Six quantum particles joined as a network of 8 bonds: bounds from springs

Six distinguishable particles of mass 1, except that number 5 has mass 4, move in the three-dimensional continuum at zero total momentum. They are bonded along 15, 16, 24, 25, 34, 35, 45, 56, and H = Σpᵢ²/2mᵢ + Σ_bonds v(r), with ħ = 1. Bound the ground-state energy E for v = √r and v = r.

Bounds are rounded outwards (lower ones down, upper ones up), and the constants in their formulas in the safe direction. Percentages come from the printed numbers.

If the kinetic energy is at least Σap², with each p conjugate to its bond, then E is at least the sum of the lowest levels e(a) of ap² + v. The naive split divides each particle's 1/2m equally among its bonds. Any springs kr²/2 on the bonds give a split that wastes nothing: if their ground state has ⟨r²⟩ = (3/2)D on a bond, then a = kD²/2 and p = Σₗ⟨rₗ·r⟩pₗ/⟨r²⟩ (optimized Hall–Post). In the tables D, a and e are rounded down in turn, and sums count each bond of a row. For k = 1 the normal modes' z = ω² solve (z − 1)(z − 2)(4z − 9)(z − 3)(z − 4) = 0, and are 1, 2, 2.25, 3, 4, so Σω = ΣD ≈ 7.646.
bonds | naive a | D | a
15, 56 | 1/4 + 1/40 = 11/40 | 0.88867 | 0.39486
16 | 1/4 + 1/4 = 1/2 | 1.15470 | 0.66666
24, 34 | 1/4 + 1/6 = 5/12 | 1.10355 | 0.60891
25, 35 | 1/4 + 1/40 = 11/40 | 0.87022 | 0.37864
45 | 1/6 + 1/40 = 23/120 | 0.76666 | 0.29388

For v = √r, scaling gives e(a) ≥ 1.83339 a^(1/5). The best springs obey k ∝ 1/D^(3/4), solved by iteration (0.05 s) and rounded.
bond | naive e | e at k = 1 | tuned k | D | a | e
15 (×2) | 1.416 | 1.52245 | 0.87 | 0.97614 | 0.41448 | 1.53728
16 | 1.596 | 1.69058 | 0.69 | 1.33333 | 0.61333 | 1.66262
24 (×2) | 1.538 | 1.66021 | 0.73 | 1.23609 | 0.55769 | 1.63129
25 (×2) | 1.416 | 1.50973 | 0.9 | 0.93993 | 0.39756 | 1.52452
45 | 1.317 | 1.43512 | 1 | 0.81327 | 0.33070 | 1.46940
Summing over bonds gives E ≥ 11.653 (naive), 12.51048 (k = 1) and 12.51820 (tuned k). Parabolas α + 0.26 kr²/2 that touch v lie above it, so envelope theory gives Σα + (3/2)Σω ≤ 7.946 + 10.393 × √0.26, and E ≤ 13.246. A Gaussian with variances sD has ⟨H⟩ ≤ 2.5982/s + 9.9775 s^(1/4), so E ≤ 12.575 at s = 1.03. Write it as exp(−ρ²/4s). Any function of this hyperradius ρ sees at most −0.69286∇² + 5.1344 √ρ in 15 dimensions, the operator that reproduces those terms, so E ≤ 12.561. A sum of 50 Gaussians reaches 12.536 (14 s).
Thus 12.51820 ≤ E ≤ 12.536. Relative to the best upper bound, the three splits fall short by 7.0%, 0.20% and 0.14%, and the envelope misses by 5.7%. Tuning the springs closes 30% of the gap left at k = 1.

For v = r, scaling gives e(a) ≥ 2.3381 a^(1/3). The best springs obey k ∝ 1/√D, solved by iteration (0.05 s) and rounded.
bond | naive e | e at k = 1 | tuned k | D | a | e
15 (×2) | 1.520 | 1.71531 | 0.92 | 0.94154 | 0.40778 | 1.73382
16 | 1.855 | 2.04251 | 0.79 | 1.26491 | 0.63199 | 2.00647
24 (×2) | 1.746 | 1.98174 | 0.82 | 1.18718 | 0.57785 | 1.94745
25 (×2) | 1.520 | 1.69149 | 0.93 | 0.91544 | 0.38968 | 1.70778
45 | 1.348 | 1.55448 | 1 | 0.79657 | 0.31726 | 1.59466
Summing over bonds gives E ≥ 12.775 (naive), 14.37407 (k = 1) and 14.37923 (tuned k). Parabolas α + 0.889 kr²/2 that touch v lie above it, so envelope theory gives Σα + (3/2)Σω ≤ 5.079 + 10.768 × √0.889, and E ≤ 15.232. A Gaussian with variances sD has ⟨H⟩ ≤ 2.6918/s + 12.847 √s, so E ≤ 14.421 at s = 0.56. Functions of its hyperradius see at most −0.71782∇² + 3.3728 ρ in 15 dimensions, so E ≤ 14.410. A sum of 50 Gaussians reaches 14.392 (14 s).
Thus 14.37923 ≤ E ≤ 14.392. Relative to the best upper bound, the three splits fall short by 11%, 0.12% and 0.089%, and the envelope misses by 5.8%. Tuning the springs closes 29% of the gap left at k = 1.